The shared proton in tropolone

In tropolone (SMILES O=c1cccccc1O), let x be the part of the nuclei's displacement that changes sign when the proton moves from one O to the other, and y the accompanying part that does not, in mass-weighted units of 0.441 and 0.445 √u Å. In cm⁻¹, on the whole plane,

H = −86.5 ∂²/∂x² − 85.1 ∂²/∂y² + V(x) + 2790(y − x²)², V = −3152x² + 1721x⁴.

The surface was fitted to MP2/def2-TZVP energies near the valley, for |x| ≤ 1 (rms error 90 cm⁻¹); the rounded numbers define H. With other modes frozen and an approximate barrier, its splittings can be far from the molecule's. Bound the lowest levels that are even and odd in x, E₀ and E₁, and δ = E₁ − E₀. All claims are about this model, not about experiment.

Bounds, including intermediate ones, derived ones and any figure marked "at least", are rounded outwards (lower ones down, upper ones up). Percentages and values of δ come from the printed numbers.

The valley y = x² has minima of −1443.2 at x = ±0.957. At each x, the motion in y is an oscillator with ground energy √(85.1·2790) ≥ 487.266. Replacing it by that number lowers H (Brattsev and Epstein's form of the Born–Oppenheimer bound). The remaining −86.5 d²/dx² + V has certified levels above −781.756 and −742.652, so E₀ and E₁ are at least −294.490 and −255.386.

The same oscillator state, f(x)exp(−a(y − x²)²/2) with a = √(2790/85.1), gives Born and Huang's upper bounds. Its dependence on x adds 2·86.5·ax² ≤ 990.6x² to V, and the levels are at most 256.413 and 431.512. Holding the Gaussian at y = 0.64 instead turns V into 1142.784 − 6723.2x² + 4511x⁴, and gives 122.945 and 147.621.

For a convergent lower bound, set aside 0.2 of the spring as a fixed oscillator:

2790(y − x²)² = 558(y − 0.64)² + 2232S² − (558/0.8)(x² − 0.64)², S = y − 0.64 − (x² − 0.64)/0.8.

V plus the negative term is about −27961.14 + 8385.2x² + 1023.5(x² − 5.2)². So H is two oscillators, with quanta 1703.3 and 435.82, plus squares. Bazley and Fox's S² ≥ SPS, with P the projector on products of N states in x, of one parity, and L in y, and the like for the other square, leaves a finite matrix. The upper ends are Ritz values in (N + 1) × (L + 1) states. Past 8 × 6, each row is the tightest on E₀ of three sizes tried.

N × L | E₀ | E₁ | δ | time
3 × 2 | [−16450, 82] | [−14644, 102] | [−14726, 16552] | 20 ms
4 × 3 | [−12814, −10] | [−10961, 32] | [−10951, 12846] | 20 ms
6 × 4 | [−5259, −29] | [−3322, 19] | [−3293, 5278] | 30 ms
8 × 6 | [−34.6, −32.8] | [13.7, 15.6] | [46.5, 50.2] | 40 ms
11 × 8 | [−33.29, −33.15] | [15.07, 15.25] | [48.22, 48.54] | 70 ms
11 × 14 | [−33.18308, −33.18250] | [15.21202, 15.21241] | [48.39452, 48.39549] | 200 ms

This passes the adiabatic lower bound at 8 × 6. Relative to the zero-point energy 1410, that bound is off by 19%, Born and Huang's by 21% and the fixed Gaussian's by 11%. For this model of tropolone, the best bounds above give 48.39452 ≤ δ ≤ 48.39549. Differences of one-sided bounds are not bounds: the valley alone gives δ ≈ 39.104 (too low), Born and Huang's state gives δ ≈ 175.099 (too high) and the fixed Gaussian gives δ ≈ 24.676 (too low). E₀ lies below the saddle's energy plus the zero-point energy in y, by at least 520.

Gaps and ratios use the printed bounds unless stated. Intermediate decimals and uncertified values are each rounded from full precision.